Quantum bond vibrations in a C₁₆H₁₄ skeleton with two seven-membered rings

In a Su–Schrieffer–Heeger model without Coulomb terms, 16 π electrons in all, each of spin ½, move on 16 carbon atoms, bonded along 1–2–3–4–5–6–7–8–9–10–11–12–13–14–15–9, 5–16–10. The one-electron matrix h has −t on each of the 17 bonds, and each t is the coordinate of its own untruncated oscillator, with the potential (t − 1)²/κ and the quantum ω. In units of an unstrained bond's hopping, κ = 0.6 and ω = 0.1. Enclose the ground energy E, counted from the free oscillators' zero-point energy.

Bounds are rounded outwards (lower ones down, upper ones up), and both terms of a bond's energy are rounded so as to lower it. The tables' gaps come from the printed numbers.

At t = 1, det(x + h) = x(x² − x − 1)(x¹³ + x¹² − 15x¹¹ − 14x¹⁰ + 86x⁹ + 72x⁸ − 239x⁷ − 171x⁶ + 334x⁵ + 193x⁴ − 214x³ − 93x² + 45x + 12). The occupied Hückel levels are −2.317, −1.930, −1.618, −1.466, −1.337, −1.074, −0.551, 0, which give −20.586. A Lewis structure that doubles 1–2, 3–4, 5–6, 7–8, 9–15, 10–16, 11–12, 13–14, at t = 1.6, gives E ≤ −8·2.6 = −20.8.

At any geometry the electrons' energy is at least −tr|X|, with X = h − μ, and tr|X| ≤ tr(A + XA⁻¹X)/2 for every matrix A > 0. That is quadratic in the t's, so H lies above a set of softened harmonic oscillators. For μ = 0 and a diagonal A, each atom adds −A/2. A bond gains −ct², with c the mean of 1/A on its two atoms, and its ground energy is −c/(1 − κc) + (ω/2)(√(1 − κc) − 1).
A = 2.1, as in McClelland's bound, gives E ≥ −16·1.05 − 17(0.6667 + 0.0078) = −28.2665. Better, take A = 1.5 on the one atom with one bond, 2 on the twelve atoms with two bonds and 2.4 on the three atoms with three bonds:
one bond of type 1–2: c = 7/12, 1 − κc = 13/20, energy −0.8975 − 0.0097
eight bonds of type 2–2: c = 1/2, 1 − κc = 7/10, energy −0.7143 − 0.0082
seven bonds of type 2–3: c = 11/24, 1 − κc = 29/40, energy −0.6322 − 0.0075
one bond of type 3–3: c = 5/12, 1 − κc = 3/4, energy −0.5556 − 0.0067
So E ≥ −(1·1.5 + 12·2 + 3·2.4)/2 − 1·0.9072 − 8·0.7225 − 7·0.6397 − 1·0.5623 = −28.0774.

From above, relaxing the bonds to t = 1 + κp, with p the bond order, moves the levels to −3.10, −2.62, −2.24, −2.02, −1.80, −1.50, −0.89, −0.04, at an elastic cost of 3.966. From the unrounded levels, that determinant gives E ≤ −24.464, and mixing in states with one phonon and one electron–hole pair gives E ≤ −24.523 (30 ms). The unrounded levels' HOMO–LUMO gap goes from 0.223 to 0.417. The tables give upper minus lower bound relative to the upper bound's gain over Hückel, here 3.937. The choice A = |X|, with μ at the Fermi level, makes the inequality exact at one geometry. At the relaxed one its diagonal is 1.40, 1.91, 1.76, 1.77, 2.08, 1.68, 1.80, 1.67, 2.04, 2.05, 1.67, 1.79, 1.71, 1.79, 1.70, 1.62. The first two rows are worked above, and the last bound is a separate certificate with a full matrix A.
A | E ≥ | gap
a number | −28.2665 | 95%
by number of bonds | −28.0774 | 90%
|X| with every t ≈ 1.36 | no bound: the oscillators are unstable | undefined
|X| at the relaxed geometry | no bound: the oscillators are unstable | undefined
optimized (20 ms) | −24.819 | 7.5%

The optimized A leaves frequencies of 0.35 to 0.86 times ω. Against the determinant it loses 0.355, 16% of that in the potential's minimum and 84% in zero-point energy, while the phonon admixture gains 0.059. Uncertified:
bonds | Hückel p | relaxed t | mean t in the lower bound
1–2 | 0.87 | 1.55 | 1.54
2–3 | 0.49 | 1.24 | 1.25
3–4 | 0.78 | 1.50 | 1.48
4–5 | 0.47 | 1.25 | 1.26
5–6 | 0.55 | 1.26 | 1.32
5–16 | 0.59 | 1.43 | 1.35
6–7 | 0.65 | 1.46 | 1.39
7–8 | 0.65 | 1.32 | 1.38
8–9 | 0.55 | 1.40 | 1.34
9–10 | 0.49 | 1.28 | 1.26
9–15 | 0.54 | 1.26 | 1.32
10–11 | 0.53 | 1.39 | 1.31
10–16 | 0.57 | 1.28 | 1.35
11–12 | 0.68 | 1.34 | 1.40
12–13 | 0.62 | 1.44 | 1.36
13–14 | 0.62 | 1.30 | 1.37
14–15 | 0.67 | 1.47 | 1.40

one change | range of relaxed t | E ≥, relaxed A | E ≥, optimized A | E ≤ | gap
ω = 0.03 | as above | unstable | −24.592 | −24.483 | 2.8%
ω = 0.3 | as above | unstable | −25.347 | −24.617 | 18%
ω = 0.5 | as above | unstable | −25.803 | −24.693 | 27%
ω = 1 | as above | unstable | −26.806 | −24.840 | 46%
κ = 0.1 | 1.05 to 1.09 | −21.305 | −21.301 | −21.242 | 9.0%
κ = 0.2 | 1.09 to 1.18 | −22.023 | −22.009 | −21.898 | 8.5%
κ = 0.3 | 1.13 to 1.27 | −22.745 | −22.713 | −22.554 | 8.1%
κ = 1.2 | 1.39 to 2.13 | unstable | −29.085 | −28.655 | 5.3%
κ = 1.5 | 1.45 to 2.43 | unstable | −31.271 | −30.799 | 4.6%